Ground-state bootstrap of a Kerr oscillator and one linear mode

Bosonic modes a and b have, with no cut-off on the number of quanta,
  H = a†²a² − 3a†a + 4b†b + (a†b† + ab).
Bound its lowest eigenvalue E₀ on both sides.

Bounds, including derived ones, are rounded outwards (lower ones down, upper ones up). Widths, growth factors and percentages come from the printed numbers, and keep two significant digits.

H conserves a†a − b†b. Means are taken in a ground state, averaged over all phase rotations that fix H and complex conjugation, so they are real. The equations of motion are
  [a, H] = 2a†a² − 3a + b†
  [b, H] = a† + 4b
Stationarity, ⟨[O, H]⟩ = 0, gives
  O = ab: 2⟨a†a²b⟩ + ⟨a†a⟩ + ⟨ab⟩ + ⟨b†b⟩ + 1 = 0
No operator lowers the ground energy, so ⟨O†[H, O]⟩ ≥ 0:
  O = a: −2⟨a†²a²⟩ + 3⟨a†a⟩ − ⟨ab⟩ ≥ 0
  O = a†: 2⟨a†²a²⟩ + ⟨a†a⟩ + ⟨ab⟩ − 3 ≥ 0
  O = b: −⟨ab⟩ − 4⟨b†b⟩ ≥ 0
  O = b†: ⟨ab⟩ + 4⟨b†b⟩ + 4 ≥ 0
  O = a†a: −⟨ab⟩ ≥ 0
  O = a†b: 2⟨a†²b†a²b⟩ − ⟨a†a²b⟩ − 3⟨a†b†ab⟩ + ⟨b†ab²⟩ − 2⟨ab⟩ − 7⟨b†b⟩ ≥ 0

For a short certificate, H equals −4.8 + Σ v†Gv, where the positive pivots of G's Gaussian elimination show that it is a sum of squares:
  v = (a†a, 1), G = [1, −2.126; −2.126, 4.548], pivots ≈ 1.0, 0.028
    v†Gv = a†²a² − 3.252a†a + 4.548
  v = (b, a†), G = [4, 1; 1, 0.252], pivots ≈ 4.0, 0.0020
    v†Gv = 0.252a†a + (a†b† + ab) + 4b†b + 0.252
So E₀ ≥ −4.8. With squares only, the optimum has ⟨(a†a − 2)(a†a − 3)⟩ = −0.11, which no whole number of quanta allows. Imposing (a†a − 1)(a†a − 2) ≥ 0, (a†a − 2)(a†a − 3) ≥ 0 and (a†a − 3)(a†a − 4) ≥ 0, chosen near the mean number of quanta that diagonalization gives, closes 9.5% of its distance from the best upper bound found below.

By themselves, squares O†O with O above weight 2 add nothing, since their leading terms can't cancel. They count in the rows that impose both ⟨O†O⟩ ≥ 0 and ⟨O†[H, O]⟩ ≥ 0, which do not use the products. The weights are 1 for a and 2 for b. The table has the least and greatest ⟨H⟩ that the constraints allow, for all O up to a weight, from exactly checked semidefinite duals. The width between them is relative to 1.97, the best upper bound's gain over the best coherent state, whose energy is about −2.641.

constraints | free moments | lower | upper | width | seconds
squares only | 4 | −4.766 | none | — | 0.02
squares and such products | 4 | −4.751 | none | — | 0.03
both, weight 2 | 5 | −4.766 | −1.57 | 1.6 | 0.07
both, weight 3 | 9 | −4.6102 | −3.70 | 0.46 | 0.1
both, weight 4 | 14 | −4.60843 | −4.35 | 0.13 | 0.1
both, weight 5 | 19 | −4.607954 | −4.6012 | 0.0034 | 0.3
both, weight 6 | 26 | −4.60790386 | −4.6079017 | 1.1×10⁻⁶ | 0.5

A trial state with 30 oscillator states a mode gives E₀ ≤ −4.60790385. With constraints left out at weight 5, each bound's distance from the opposite end of the best interval, [−4.60790386, −4.60790385], grows by the factor in brackets:

restriction | lower | upper
O above weight 2 only annihilates | −4.74 (×2600) | −2.65 (×290)
O above weight 2 has at most one creation operator | −4.60833 (×8.5) | −3.94 (×100)
no O above weight 2 mixes modes | −4.6121 (×84) | −4.14 (×70)
⟨O†[H, O]⟩ ≥ 0 only to weight 4, stationarity kept | −4.60809 (×3.7) | −4.35 (×38)
⟨O†O⟩ only to weight 4 | −4.607959 (×1.1) | −4.585 (×3.4)

With ⟨H⟩ at most the trial state's energy, the constraints bound other means, beside uncertified values.

mean of | certified at weight 5 | an optimum with squares only
a†a | [2.1203, 2.1220] | 2.12
b†b | [0.12196, 0.12207] | 0.20
a†²a² | [2.4965, 2.5016] | 2.39
a†b† + ab | [−1.23159, −1.23141] | −1.56
a†b†ab | [0.37957, 0.37969] | not fixed

The best coherent state, rounded to a = 1.3 and b = −0.3, gives E₀ ≤ −2.633. On the Fock states |2, 0⟩, |3, 1⟩, |4, 2⟩, |5, 3⟩,
  H = [−4, √3, 0, 0; √3, 1, 2√2, 0; 0, 2√2, 8, √15; 0, 0, √15, 17],
and the vector (1, −0.35, 0.08, −0.01) gives E₀ ≤ −4.60728. The ratio ⟨a†²a²⟩/⟨a†a⟩² is in [0.5544, 0.5565], so the number distribution is narrower than Poisson's. The covariance of a†a and b†b is positive, in [0.12053, 0.12110].